The lowest band of a two-dimensional electron in a reversing magnetic field

H = −∂²/∂x² + (−i∂/∂y − A(x))² + V(x) acts in the continuum plane. The field B = A′ is −2 for x < 0, 0 for 0 < x < 1.5, 0 for 1.5 < x < 2.5 and 1 for x > 2.5, and A(0) = 0. V is −0.5 for 0 < x < 1.5, and otherwise 0. Enclose E, the bottom of the spectrum.

Bounds are rounded outwards (lower ones down, upper ones up), and the least values of G and the parabolas' minima are rounded down. Gaps come from the printed numbers.

Here A = −2x, 0, 0 and x − 2.5 in turn. For ψ = e^(iky)f(x), the potential for f is (A − k)² + V, with lowest level E(k). The commutator of the two velocities gives H ≥ −B + V ≥ −1. Keeping some kinetic energy, H ≥ −0.9975∂²/∂x² − 0.05B + V, a potential with steps 0.1, −0.5, 0 and −0.05 whose spectrum starts above −0.091.

From above, take f = 4 + 3x − x² on −1 < x < 4, and 0 elsewhere.
x | ∫f² | ∫f′² | ∫Af² | ∫A²f²
−1 to 0 | 181/30 | 49/3 | 97/30 | 284/105
0 to 1.5 | 921/20 | 9/2 | 0 | 0
1.5 to 2.5 | 8423/240 | 4/3 | 0 | 0
2.5 to 4 | 1359/80 | 39/2 | 4563/640 | 10287/2240
The best k is ⟨A⟩ ≈ 0.0995, with energy 0.4000 + 0.0701 − 0.0099 − 0.2210 (the last from V), so E ≤ 0.240.

At k = 0.1, for any continuous F, expanding ∫(f′ + Ff)² ≥ 0 bounds E(k) by the least of G = F′ − F² + (A − 0.1)² + V.
x | F | G | least
below −0.5 | −0.66 + 1.6x | 1.1744 + 2.512x + 1.44x² | 0.078
−0.5 to −0.25 | −0.76 + 1.4x | 0.8324 + 2.528x + 2.04x² | 0.078
−0.25 to 0 | −0.83 + 1.12x | 0.4411 + 2.2592x + 2.7456x² | 0.047
0 to 0.25 | −0.83 + 1.24x | 0.0611 + 2.0584x − 1.5376x² | 0.061
0.25 to 0.5 | −0.73 + 0.84x | −0.1829 + 1.2264x − 0.7056x² | 0.079
0.5 to 0.75 | −0.63 + 0.64x | −0.2469 + 0.8064x − 0.4096x² | 0.053
0.75 to 1 | −0.57 + 0.56x | −0.2549 + 0.6384x − 0.3136x² | 0.047
1 to 1.25 | −0.57 + 0.56x | −0.2549 + 0.6384x − 0.3136x² | 0.053
1.25 to 1.5 | −0.67 + 0.64x | −0.2989 + 0.8576x − 0.4096x² | 0.065
1.5 to 1.75 | 0.05 + 0.16x | 0.1675 − 0.016x − 0.0256x² | 0.061
1.75 to 2 | −0.02 + 0.2x | 0.2096 + 0.008x − 0.04x² | 0.065
2 to 2.25 | −0.1 + 0.24x | 0.24 + 0.048x − 0.0576x² | 0.056
2.25 to 2.5 | −0.28 + 0.32x | 0.2516 + 0.1792x − 0.1024x² | 0.059
2.5 to 2.75 | −0.58 + 0.44x | 6.8636 − 4.6896x + 0.8064x² | 0.065
2.75 to 3 | −0.58 + 0.44x | 6.8636 − 4.6896x + 0.8064x² | 0.045
above 3 | −1.66 + 0.8x | 4.8044 − 2.544x + 0.36x² | 0.310
So E(0.1) ≥ 0.045, against an uncertified estimate of 0.125.

Outside −4 ≤ k ≤ 4, |A − k| ≥ 4 for 0 ≤ x ≤ 2.5. Any zero of A − k then has 2.5 magnetic lengths of uniform field on each side. Cut out with Neumann ends, that oscillator starts above 0.98|B|, and the potential is higher everywhere else, so E(k) ≥ 0.98. In between, E(k) − k² is a minimum of functions linear in k, so it's concave and lies above its chords. Fine step potentials bound E(k) at each node:
k | E(k) ≥ | parabola below E back to the last node (rounded) | its minimum
−4 | 16.409 | – | –
0 | 0.132 | k² − 0.0693k + 0.1320 | 0.132 at 0
0.2 | 0.134 | k² − 0.1900k + 0.1320 | 0.122 at 0.10
1 | 0.733 | k² − 0.4513k + 0.1843 | 0.133 at 0.23
2.5 | 0.999 | k² − 3.3227k + 3.0557 | 0.295 at 1.66
4 | 0.999 | k² − 6.5000k + 10.9990 | 0.436 at 3.25
The weakest stretch, 0 to 0.2, gives E ≥ 0.122.

Finite elements at k = 0.096 give E ≤ 0.124588. Adding nodes where the bound is weakest, with each E(k) bounded to five places:
nodes | weakest k | lower | gap/max abs(B) | seconds
2 | 0.96 | −8.3 | 4.2 | 0.8
4 | 0.07 | −0.14 | 0.13 | 1
7 | 0.09 | 0.124512 | 3.8e-5 | 2
8 | 0.10 | 0.124559 | 1.5e-5 | 2
With 8 nodes, the parabolas stay above the unrounded upper bound outside [0.08, 0.2], so any minimizing k lies there.

At k = 0.096, ⟨x⟩ ≈ 1.25, ⟨(A − k)²⟩ ≈ 0.0810 and E″ ≈ 1.8, and the regions hold 0.0776, 0.5469, 0.2748 and 0.1007 of the state (uncertified). The band dips at least 0.875 below the bulk Landau level 1.